The third heavy-hole miniband of a GaAs/AlGaAs superlattice with eight layers in 18.8 nm

At zero in-plane momentum, a heavy hole's envelope u(z) has H = −(d/dz) p (d/dz) + V, with p = (38.1/m) meV nm² for a relative mass m. These model layers repeat without end:

layer | material | d (nm) | V (meV) | m
1 | Al0.2Ga0.8As | 1.5 | 100 | 0.37
2 | GaAs | 3.5 | 0 | 0.35
3 | Al0.4Ga0.6As | 2 | 200 | 0.39
4 | Al0.1Ga0.9As | 3 | 50 | 0.36
5 | Al0.2Ga0.8As | 0.8 | 100 | 0.37
6 | GaAs | 4 | 0 | 0.35
7 | Al0.3Ga0.7As | 1.5 | 150 | 0.38
8 | GaAs | 2.5 | 0 | 0.35

Enclose miniband 3 for all Bloch vectors, in meV.

All bounds are rounded outwards (lower ones down, upper ones up). Widths, gaps and percentages come from the printed bounds.

A free (Neumann) cut lets u jump, so it can only lower the levels. A hard (Dirichlet) one forces u = 0, and can only raise them. Neither leaves any dependence on the Bloch vector. Cutting all eight interfaces leaves boxes with levels V + p(jπ/d)², from j = 0 if free and j = 1 if hard. Here p ≈ 102.97, 108.857, 97.69, 105.83, 102.97, 108.857, 100.26, 108.857 and pπ²/d² ≈ 451.7, 87.70, 241.0, 116.1, 1588, 67.15, 439.8, 171.9. Rounded outwards, the free levels start 0, 0, 0, 50 and the hard ones 68, 88, 167, 172.

Cutting through the middles of layers 1, 3, 5 and 7 leaves four wells.

between layers | lowest free levels ≥ | lowest hard levels ≤
1 and 3 | 28.98, 114.24 | 45.17, 178.66
3 and 5 | 70.96 | 110.66
5 and 7 | 18.74, 87.91 | 42.18, 168.37
7 and 1 | 36.30, 145.03 | 73.50, 291.01

Sorted, these put miniband 3 in [36.30, 73.50] and miniband 4 above 70.96, which doesn't separate them.

Each level is certified by a count. A layer's solution with end values u and w gives ⟨H − E⟩ = a(u² + w²) − 2buw, where q = √(|E − V|/p), a = pq cot qd and b = pq/sin qd (hyperbolic if E < V). Adding these forms gives an exact Schur complement, a cyclic matrix in which neighbouring interfaces couple by −b (the last by +b if u is antiperiodic). So the levels below E number Σ ⌊qd/π⌋, over layers with E > V, plus that matrix's negative pivots (Wittrick–Williams).

By Floquet theory the bottom of miniband 3 is the third periodic level. At E = 54.82, with p and q unrounded in the later columns:

layer | E − V | q | qd | a | b
1 | −45.18 | 0.6624 | 0.994 | 89.87916 | 58.53156
2 | 54.82 | 0.7096 | 2.484 | −99.98140 | 126.34805
3 | −145.18 | 1.2191 | 2.438 | 120.92258 | 20.95948
4 | 4.82 | 0.2134 | 0.640 | 30.32071 | 37.80822
5 | −45.18 | 0.6624 | 0.530 | 140.54454 | 122.88389
6 | 54.82 | 0.7096 | 2.839 | −247.08825 | 258.88251
7 | −95.18 | 0.9743 | 1.461 | 108.79181 | 47.88122
8 | 54.82 | 0.7096 | 1.774 | −15.92618 | 78.87453

From the interface before layer 1, the diagonal is 73.95298, −10.10224, 20.94118, 151.24329, 170.86525, −106.54371, −138.29644, 92.86563 and the corner entry −78.87453. These rounded entries have pivots 74.0, −56.4, 304, 150, 161, −200, 197, 0.00041, of the same signs as the exact ones, so the count is 0 + 2 = 2 and the bottom is above 54.82.

The top of miniband 3 is the third antiperiodic level. At E = 55.12:

layer | E − V | q | qd | a | b
1 | −44.88 | 0.6602 | 0.990 | 89.7464 | 58.5917
2 | 55.12 | 0.7116 | 2.491 | −101.6734 | 127.8190
3 | −144.88 | 1.2178 | 2.436 | 120.8069 | 20.9915
4 | 5.12 | 0.2199 | 0.660 | 30.0027 | 37.9741
5 | −44.88 | 0.6602 | 0.528 | 140.4674 | 122.9214
6 | 55.12 | 0.7116 | 2.846 | −254.6829 | 266.2021
7 | −94.88 | 0.9728 | 1.459 | 108.6744 | 47.9286
8 | 55.12 | 0.7116 | 1.779 | −16.3616 | 79.1701

From the interface before layer 1, the diagonal is 73.3848, −11.9270, 19.1335, 150.8096, 170.4701, −114.2155, −146.0085, 92.3128 and the corner entry 79.1701. These rounded entries have pivots 73.4, −58.7, 297, 149, 161, −208, 194, −0.029, of the same signs as the exact ones, so the count is 0 + 3 = 3 and the top is below 55.12.

Bisecting on the same count gives the levels for each choice of cut:

cut at | bottom ≥ | top ≤ | excess over the last row's width | time
every interface | 0 | 167 | 5.6×10⁴% | –
every barrier | 36.30 | 73.50 | 1.2×10⁴% | 0.3 s
middle of layer 1 only | 41.8 | 62.3 | 6802% | 73 ms on average
middle of layer 2 only | 41.1 | 82.9 | 1.4×10⁴% | –
middle of layer 3 only | 54.44 | 55.60 | 291% | –
middle of layer 4 only | 54.680 | 55.238 | 88% | –
middle of layer 5 only | 54.53 | 56.39 | 526% | –
middle of layer 6 only | 34.2 | 73.8 | 1.3×10⁴% | –
middle of layer 7 only | 49.5 | 61.4 | 3907% | –
middle of layer 8 only | 54.5 | 82.3 | 9260% | –
no cut | 54.820 | 55.117 | – | 49 ms

The free cut in layer 1 loses about 13 at the bottom. Adding γu² just after it and subtracting γu² just before it changes nothing in the uncut crystal, but makes the bound 51.327 at γ = −83, 54.625 at γ = −170 and 47.759 at γ = −330 meV nm. These γ are chosen from the uncut crystal's edge state, as about half, once and twice its p(du/dz)/u ≈ −166 there.

With no cut, the bottom is also at most 54.821 and the top at least 55.116, so the width lies in [0.295, 0.297]. Miniband 2 ends in [33.505, 33.506], so the gap below lies in [21.314, 21.316]. Miniband 4 starts in [82.885, 82.886], so the gap above lies in [27.768, 27.770].